Shifting the density of three strictly correlated atoms on 10 sites of a simple cubic lattice

A finite lattice model has three atoms, at most one per site. The sites are A (0,0,0), B (1,0,0), C (0,1,0), D (0,0,1), E (1,0,1), F (0,1,1), G (1,1,1), H (0,0,2), J (0,1,2), K (1,1,2). The soft-core pair energy 200/(1 + r⁶/64) is rounded to w = 197, 178, 141, 100, 68, 46 at squared distances r² = 1, 2, 3, 4, 5, 6. For 0 ≤ x ≤ 0.4 the mean occupations are ρ = A 0.4, B 0.5 − x, C x, D 0.3, E 0.4, F 0.3, G 0.2, H 0.1 + x, J 0.4, K 0.4 − x. A plan is a mixture of configurations (lists of occupied sites) with these means, and V(x) is the least mean repulsion of any plan.

The pair energies are
    B   C   D   E   F   G   H   J   K
A 197 197 197 178 178 141 100  68  46
B     178 178 197 141 178  68  46  68
C         178 141 197 178  68 100  68
D             197 197 178 197 178 141
E                 178 197 178 141 178
F                     197 178 197 178
G                         141 178 197
H                             197 178
J                                 197

Lower bounds. For a potential u on the sites, let c be the least of repulsion minus summed u over the 120 configurations. Averaging over a plan gives V(x) ≥ c + Σ u_i ρ_i(x), a line of slope u_C + u_H − u_B − u_K. Each u below is optimal at the stated x, and a configuration that attains c is in brackets.
1. At x = 0, u = (3, 3, 1, 94, 97, 97, 94, 1, 0, 3) has c = 384 − 100 = 284 (ADK) and Σuρ = 118.9 − 4x, so V ≥ 402.9 − 4x.
2. At x = 0.4, u = (61, 0, 56, 163, 107, 163, 97, 85, 80, 21) has c = 443 − 304 = 139 (ADJ) and Σuρ = 233.3 + 120x, so V ≥ 372.3 + 120x.
3. Lines 1 and 2 cross at x ≈ 0.25, where u = (24, 21, 19, 124, 106, 106, 98, 24, 21, 0) has c = 384 − 148 = 236 (ADK) and Σuρ = 161.9 + 22x, so V ≥ 397.9 + 22x.
4. Lines 1 and 3 cross at x ≈ 0.19, where u = (3, 3, 1, 94, 97, 97, 92, 3, 0, 3) has c = 384 − 100 = 284 (ADK) and Σuρ = 118.7 − 2x, so V ≥ 402.7 − 2x.
5. Lines 2 and 3 cross at x ≈ 0.26, where u = (80, 39, 75, 171, 115, 153, 107, 62, 59, 0) has c = 311 − 178 = 133 (ABJ) and Σuρ = 245.9 + 98x, so V ≥ 378.9 + 98x.

Upper bounds. At both ends, and wherever the highest line changes, a plan attains it:
x = 0: 0.3 ADK + 0.3 BEJ + 0.1 AGH + 0.1 BFJ + 0.1 BFK + 0.1 EFG costs 0.3·384 + 0.3·384 + 0.1·382 + 0.1·384 + 0.1·387 + 0.1·572 = 402.9.
Lines 1 and 4, x = 0.2/2 = 0.1: 0.2 ADK + 0.2 AGH + 0.2 BEJ + 0.1 BFJ + 0.1 BFK + 0.1 CEJ + 0.1 DEF costs 0.2·384 + 0.2·382 + 0.2·384 + 0.1·384 + 0.1·387 + 0.1·382 + 0.1·572 = 402.5.
Lines 4 and 3, x = 4.8/24 = 0.2: 0.2 ADK + 0.2 AGH + 0.2 CEJ + 0.1 BEJ + 0.1 BFH + 0.1 BFJ + 0.1 DEF costs 0.2·384 + 0.2·382 + 0.2·382 + 0.1·384 + 0.1·387 + 0.1·384 + 0.1·572 = 402.3.
Lines 3 and 5, x = 19/76 = 0.25: 0.25 CEJ + 0.2 AGH + 0.15 ADK + 0.15 BFH + 0.1 DEF + 0.05 AEJ + 0.05 BDJ + 0.05 BFJ costs 0.25·382 + 0.2·382 + 0.15·384 + 0.15·387 + 0.1·572 + 0.05·387 + 0.05·402 + 0.05·384 = 403.4.
Lines 5 and 2, x = 6.6/22 = 0.3: 0.3 CEJ + 0.2 AGH + 0.2 BFH + 0.1 ADJ + 0.1 ADK + 0.1 DEF costs 0.3·382 + 0.2·382 + 0.2·387 + 0.1·443 + 0.1·384 + 0.1·572 = 408.3.
x = 0.4: 0.2 AGH + 0.2 CDH + 0.2 CEJ + 0.1 AEJ + 0.1 AFJ + 0.1 BFH + 0.1 DEF costs 0.2·382 + 0.2·443 + 0.2·382 + 0.1·387 + 0.1·443 + 0.1·387 + 0.1·572 = 420.3.
Mixing neighbouring plans attains it in between, so V is exact throughout. Its greatest sag below its end-to-end chord is 10.38, and relative to that the largest gap was 14% with 2 lines and 8.2% with 3 or 4.

At a kink two potentials are optimal, so their difference stops a combination of counts n from fluctuating:
x | slope | in every optimal plan
0.1 | −4 → −2 | n(H) − n(G) = 0
0.2 | −2 → 22 | 3n(D) − n(BC) − 4n(EF) − 5n(G) − 8n(K) = −5, and also n(DHJ) = 1
0.25 | 22 → 98 | 47n(AC) + 38n(DF) + 29n(HJ) + 9n(B) − 9n(K) = 76, and also n(BEGK) = 1
0.3 | 98 → 120 | 42n(H) + 40n(JK) + 29n(F) + 11n(DE) + 9n(G) − 20n(B) = 51, and also n(ACF) = 1
For any bias b between 22 and 98, V(x) − bx is least at x = 0.25.